Is there a bond in the 8iφ state of LiH³⁺?

An electron in ℝ³ has H = −½Δ − 3/r_A − 1/r_B in atomic units, with A and B fixed R apart. In ξ = (r_A+r_B)/R and η = (r_B−r_A)/R, the level that becomes 8i in the united atom, 8iφ, has axial angular momentum m = 3, one node in ξ and 3 nodes in η. With its energy E(R), does W = E + 3/R have a well, or dip under its limit at infinite R?

Bounds are rounded outwards (lower ones down, upper ones up), with distances after "good to" rounded up. The percentage and the limit on t come from the printed numbers, and are rounded down.

5fφ, 6gφ, 7hφ and 8iφ never cross, so at large R they end at −9/50 (n = 5 on A), −1/8 (n = 6 on A), −9/98 (n = 7 on A) and −9/128 (n = 8 on A), 8iφ with parabolic numbers n₁ = 1, n₂ = 3. There W ≈ −9/128 + 2/R − 8/R² + 416/(3R³) (uncertified), which repels at long range through the charges 1 and 2 of the fragments.

With E = −2p²/R², 2r_Ar_B(H−E) is the sum of X = −∂(ξ²−1)∂ + 9/(ξ²−1) + p²(ξ²−1) − 4Rξ on ξ > 1 and Y = −∂(1−η²)∂ + 9/(1−η²) + p²(1−η²) − 2Rη on |η| < 1. X's second eigenvalue α and Y's fourth β grow with p and cancel at the level, so 8iφ lies above a trial energy exactly when α + β > 0 there. On Laguerre and Legendre series, X and Y are diagonal plus a sum of squares. Dropping the squares beyond a cut gives exact floors under α and β, and zeroing the coefficients beyond it gives ceilings. At R = 38, cuts at N Laguerre and L Legendre terms give:
N | L | W ≥ | W ≤ | above −9/128?
3 | 5 | −0.1167 | −0.0049 | undecided
3 | 7 | −0.0748 | −0.0122 | undecided
3 | 9 | −0.0396 | −0.0174 | yes
4 | 11 | −0.0248 | −0.0204 | yes
4 | 13 | −0.0212 | −0.0207 | yes

By the virial theorem the product RE falls as R grows, with slope −⟨−½Δ⟩. So a floor under E at R keeps W ≥ −9/128 inwards as far as (RE + 3)/(−9/128). From R = 200:
E(200) ≥ −0.0755, so RW ≥ 200×(−0.0755) + 3 = −12.1, good to 173.
E(173) ≥ −0.0764, so RW ≥ 173×(−0.0764) + 3 = −10.2172, good to 146.
E(146) ≥ −0.0775, so RW ≥ 146×(−0.0775) + 3 = −8.315, good to 119.
E(119) ≥ −0.0792, so RW ≥ 119×(−0.0792) + 3 = −6.4248, good to 92.
E(92) ≥ −0.082, so RW ≥ 92×(−0.082) + 3 = −4.544, good to 65.
E(65) ≥ −0.0871, so RW ≥ 65×(−0.0871) + 3 = −2.6615, good to 38.
E(38) ≥ −0.0998, so RW ≥ 38×(−0.0998) + 3 = −0.7924, good to 12.
E(12) ≥ −0.126, so RW ≥ 12×(−0.126) + 3 = 1.488, which isn't negative.
These 8 steps (80 ms) prove W ≥ −9/128 for all R ≤ 200. They exclude neither a well above −9/128 nor one beyond 200. The 2/R alone would allow steps of 2/(9/128) ≈ 28.4; the first is 27, and the shortest but the last 26.

At R = 38, E ≤ −0.09979 lies at least 0.0294 under −9/128, which is at least 37.2% of the repulsion 3/38. Multiplying both charges by t and dividing R by t multiplies E by t² and the repulsion by t³, so 8iφ would dip under its limit for t < 0.372.